Ground-state bootstrap of two coupled Kerr oscillators with one- and two-photon driving

Bosonic modes a and b have, with no cut-off on the number of quanta,
  H = a†²a² − 2a†a + (a† + a) + 0.5b†²b² − b†b − 0.25(b†² + b²) + 2(a†b + b†a) + 0.5(a†b†a + a†ab).
Bound its lowest eigenvalue E₀ on both sides.

Bounds, including derived ones, are rounded outwards (lower ones down, upper ones up). Widths and growth factors come from the printed numbers, and keep two significant digits.

Means are taken in a ground state, averaged over complex conjugation, so they are real. The equations of motion are
  [a, H] = 2a†a² + 0.5b†a + 0.5ab − 2a + 2b + 1
  [b, H] = b†b² + 0.5a†a + 2a − 0.5b† − b
Stationarity, ⟨[O, H]⟩ = 0, gives
  O = a: 2⟨a†a²⟩ + 0.5⟨ab⟩ + 0.5⟨b†a⟩ − 2⟨a⟩ + 2⟨b⟩ + 1 = 0
  O = b: ⟨b†b²⟩ + 0.5⟨a†a⟩ + 2⟨a⟩ − 1.5⟨b⟩ = 0
  O = a²: 4⟨a†a³⟩ + ⟨a²b⟩ + ⟨b†a²⟩ − 2⟨a²⟩ + 4⟨ab⟩ + 2⟨a⟩ = 0
  O = a†b: −2⟨a†b†a²⟩ + ⟨b†²ab⟩ + 0.5⟨a†a²⟩ − 0.5⟨b†ab⟩ − 0.5⟨b†²a⟩ + 2⟨a†a⟩ − 0.5⟨ab⟩ + ⟨b†a⟩ − 2⟨b†b⟩ − ⟨b⟩ = 0
  O = ab: 2⟨a†a²b⟩ + ⟨b†ab²⟩ + 0.5⟨a†a²⟩ + 0.5⟨ab²⟩ + 0.5⟨b†ab⟩ + 2⟨a²⟩ − 3⟨ab⟩ − 0.5⟨b†a⟩ + 2⟨b²⟩ + 0.5⟨a⟩ + ⟨b⟩ = 0
No operator lowers the ground energy, so ⟨O†[H, O]⟩ ≥ 0:
  O = a: −2⟨a†²a²⟩ − ⟨a†ab⟩ + 2⟨a†a⟩ − 2⟨b†a⟩ − ⟨a⟩ ≥ 0
  O = a†: 2⟨a†²a²⟩ + ⟨a†ab⟩ + 2⟨a†a⟩ + 2⟨b†a⟩ + ⟨a⟩ + ⟨b⟩ − 2 ≥ 0
  O = b: −⟨b†²b²⟩ − 0.5⟨a†ab⟩ − 2⟨b†a⟩ + 0.5⟨b²⟩ + ⟨b†b⟩ ≥ 0
  O = b†: ⟨b†²b²⟩ + 0.5⟨a†ab⟩ + 2⟨b†a⟩ − 0.5⟨b²⟩ + ⟨b†b⟩ − 1 ≥ 0
  O = a†a: −2⟨b†a⟩ − ⟨a⟩ ≥ 0
  O = a†b: 2⟨a†²b†a²b⟩ − ⟨a†b†²ab²⟩ − 0.5⟨a†²a²b⟩ + ⟨a†b†ab²⟩ − 2⟨a†b†a²⟩ + 0.5⟨a†ab²⟩ + 3⟨a†b†ab⟩ + 2⟨b†²ab⟩ − ⟨b†²b²⟩ − ⟨a†ab⟩ + ⟨b†ab⟩ + ⟨b†b²⟩ − 2⟨b†a⟩ + 0.5⟨b²⟩ − ⟨b†b⟩ ≥ 0

By themselves, squares O†O with O above degree 2 add nothing, since their leading terms can't cancel. They count in the rows that impose both ⟨O†O⟩ ≥ 0 and ⟨O†[H, O]⟩ ≥ 0. The table has the least and greatest ⟨H⟩ that the constraints allow, for all O up to a degree, from exactly checked semidefinite duals. The width between them is relative to 2.25, the best upper bound's gain over the best coherent state, whose energy is about −11.411.

constraints | free moments | lower | upper | width | seconds
squares only | 37 | −13.680 | none | — | 0.06
both, degree 2 | 52 | −13.677 | −4.33 | 4.2 | 0.2
both, degree 3 | 121 | −13.659222 | −10.64 | 1.3 | 2
both, degree 4 | 229 | −13.65913519 | −13.24 | 0.19 | 28

A trial state with 30 oscillator states a mode gives E₀ ≤ −13.65913475. With constraints left out at degree 3, each bound's distance from the opposite end of the best interval, [−13.65913519, −13.65913475], grows by the factor in brackets:

restriction | lower | upper
O above degree 2 only annihilates | −13.670 (×120) | −5.38 (×2.7)
O above degree 2 has at most one creation operator | −13.6617 (×29) | −7.00 (×2.2)
no O above degree 2 mixes modes | −13.6616 (×28) | −7.12 (×2.2)
⟨O†[H, O]⟩ ≥ 0 only to degree 2, stationarity kept | −13.65980 (×7.6) | −7.46 (×2.1)
⟨O†O⟩ only to degree 2 | −13.6685 (×110) | −10.22 (×1.1)

With ⟨H⟩ at most the trial state's energy, the constraints bound other means, beside uncertified values.

mean of | certified at degree 3 | an optimum with squares only
a†a | [3.25826, 3.25868] | 3.25
b†b | [4.20611, 4.20658] | 4.20
a†²a² | [8.2684, 8.2706] | 8.20
a† + a | [3.2547, 3.2558] | 3.19
a†² + a² | [3.8933, 3.8948] | 3.85
a†b + b†a | [−7.04727, −7.04640] | −7.02
a†b† + ab | [−5.8880, −5.8860] | −5.85
a†b†ab | [13.1531, 13.1558] | 13.11

The best coherent state, rounded to a = 1.7 and b = −2, gives E₀ ≤ −11.407. The ratio ⟨a†²a²⟩/⟨a†a⟩² is in [0.7786, 0.7791], so the number distribution is narrower than Poisson's. The variance of a + a† is in [0.8095, 0.8191], below the vacuum's 1. The covariance of a†a and b†b is negative, in [−0.5548, −0.5487].